The spinless Salpeter equation for a particle of mass 1 in the cut-off Coulomb potential

In the continuum in three dimensions (ħ = c = 1), H = √(p² + 1) + V(r), with V = −0.4/(r + 10). Bound the lowest level E for ℓ = 0, 1 and 3. Gaps are relative to the binding energy below 1.

Bounds are rounded outwards (lower ones down, upper ones up); those from the best φ have an extra margin of 10⁻⁸. Gaps and other percentages come from the printed numbers.

Two local substitutes for the root give lower bounds. One is Herbst's inequality, which in the sector ℓ is |p| ≥ C/r with C = 2Γ(ℓ/2 + 1)²/Γ(ℓ/2 + ½)². It's applied after √(p² + 1) ≥ s|p| + √(1 − s²) for any s in [0, 1]. The other uses that the square root is operator monotone: for any φ(r), 1 + p² ≥ M = 1 + φ′ + (2ℓ + 2)φ/r − φ², so H ≥ V + √M if M ≥ 0. From above, the root lies below each tangent (1 + p² + μ²)/(2μ), which gives a Schrödinger operator, and Ritz's method can take it exactly in momentum space. All bounds are proved in interval arithmetic. Brackets show the gap to the best bound on the other side.

For ℓ = 0, where the binding energy is about 0.0131 (uncertified):
- With C = 2/π and s = 0.098, V + 0.098C/r ≥ −0.01465, with its minimum at r ≈ 6.5, and the mass adds about 0.99519, so E ≥ 0.9805 (49%).
- φ = 0.135r/(5 + r) gives M = 1 + 0.405/(5 + r) − 0.135r/(5 + r)² − 0.018225r²/(5 + r)² and E ≥ 0.98637 (3.9%), tightest at r ≈ 12.
- φ = 0.029r/(5 + r) + 0.1326r/(10 + r) gives M = 1 + 0.087/(5 + r) + 0.3978/(10 + r) − 0.029r/(5 + r)² − 0.000841r²/(5 + r)² − 0.0076908r²/((10 + r)(5 + r)) − 0.1326r/(10 + r)² − 0.01758276r²/(10 + r)² and E ≥ 0.986852 (0.20%), tightest at r ≈ 11.
- The best φ solves a Klein–Gordon problem: a validated node count shows 1 + p² ≥ max(0.98687761 − V, 0)², so E ≥ 0.98687761 (0.00096%).
- The nonrelativistic tangent μ = 1 adds 1 to the level of p²/2 + V, at most −0.013098890, so E ≤ 0.98690111 (0.18%).
- The tangent μ = 1.0046 adds about 1.000010532 to the level of p²/2.0092 + V, at most −0.013120060, so E ≤ 0.98689048 (0.098%).
- The radial function e^(−0.096r) has ⟨V⟩ ≈ −0.017443435 and ⟨p²⟩ = 0.009216, so Jensen's inequality would put its kinetic term below 1.004597432. Its momentum density, ∝ p²/(p² + 0.009216)⁴, gives about 1.004564484, so E ≤ 0.98712105 (1.9%).
- Polynomials of 4, 6 and 8 terms times e^(−0.2r) give E ≤ 0.9868790553, 0.9868777370 and 0.9868777359 (1.8 s).
So 0.98687761 ≤ E ≤ 0.9868777359, a gap of 0.00096%. The last Ritz step gained 0.87% of that.

For ℓ = 1, where the binding energy is about 0.00779 (uncertified):
- With C = π/2 and s = 0.098, V + 0.098C/r ≥ −0.005766, with its minimum at r ≈ 16, and the mass adds about 0.995186, so E ≥ 0.98942 (36%).
- φ = 0.1r/(2 + r) gives M = 1 + 0.5/(2 + r) − 0.1r/(2 + r)² − 0.01r²/(2 + r)² and E ≥ 0.99179 (5.4%), tightest at r ≈ 22.
- φ = 0.006r/(2 + r) + 0.11863r/(10 + r) gives M = 1 + 0.03/(2 + r) + 0.59315/(10 + r) − 0.006r/(2 + r)² − 0.000036r²/(2 + r)² − 0.00142356r²/((10 + r)(2 + r)) − 0.11863r/(10 + r)² − 0.0140730769r²/(10 + r)² and E ≥ 0.9922032 (0.089%), tightest at r ≈ 21 and ∞.
- The best φ gives E ≥ 0.992210074 (0.00045%).
- The nonrelativistic tangent μ = 1 adds 1 to the level of p²/2 + V, at most −0.0077757580, so E ≤ 0.992224242 (0.18%).
- The tangent μ = 1.004 adds about 1.0000079681 to the level of p²/2.008 + V, at most −0.0077917380, so E ≤ 0.992216231 (0.079%).
- The radial function r e^(−0.089r) has ⟨V⟩ ≈ −0.0116648466 and ⟨p²⟩ = 0.007921, so Jensen's inequality would put its kinetic term below 1.0039526882. Its momentum density, ∝ p⁴/(p² + 0.007921)⁶, gives about 1.0039426999, so E ≤ 0.992277854 (0.87%).
- Polynomials of 4, 6 and 8 terms times r e^(−0.12r) give E ≤ 0.99221011621, 0.99221010885 and 0.99221010873 (1.9 s).
So 0.992210074 ≤ E ≤ 0.99221010873, a gap of 0.00045%. The last Ritz step gained 0.35% of that.

For ℓ = 3, where the binding energy is about 0.00342 (uncertified):
- With C = 9π/8 and s = 0.077, V + 0.077C/r ≥ −0.001228, with its minimum at r ≈ 47, and the mass adds about 0.997031, so E ≥ 0.99580 (23%).
- φ = 0.08276r/(10 + r) gives M = 1 + 0.74484/(10 + r) − 0.08276r/(10 + r)² − 0.0068492176r²/(10 + r)² and E ≥ 0.996569 (0.34%), tightest at r = ∞.
- φ = 0.082617r/(10 + r) + 0.002781/(50 + r) gives M = 1 + 0.743553/(10 + r) + 0.022248/(r(50 + r)) − 0.082617r/(10 + r)² − 0.006825568689r²/(10 + r)² − 0.000459515754r/((10 + r)(50 + r)) − 0.002788733961/(50 + r)² and E ≥ 0.9965807829 (0.00028%), tightest at r ≈ 21 and 63.
- The best φ gives E ≥ 0.99658078138 (0.00032%). The margin of 10⁻⁸ has cost it its lead here.
- The nonrelativistic tangent μ = 1 adds 1 to the level of p²/2 + V, at most −0.00341473700, so E ≤ 0.9965852630 (0.13%).
- The tangent μ = 1.0025 adds about 1.00000311721 to the level of p²/2.005 + V, at most −0.00342092600, so E ≤ 0.9965821913 (0.041%).
- The radial function r³ e^(−0.07r) has ⟨V⟩ ≈ −0.00585775082 and ⟨p²⟩ = 0.0049, so Jensen's inequality would put its kinetic term below 1.00244700609. Its momentum density, ∝ p⁸/(p² + 0.0049)¹⁰, gives about 1.00244531335, so E ≤ 0.9965875626 (0.20%).
- Polynomials of 4, 6 and 8 terms times r³ e^(−0.1r) give E ≤ 0.99658094888, 0.99658079250 and 0.99658079234 (2.1 s).
So 0.9965807829 ≤ E ≤ 0.99658079234, a gap of 0.00028%. The last Ritz step gained 1.7% of that.

The step from ℓ = 0 to ℓ = 1 is therefore between 0.00533233 and 0.00533250.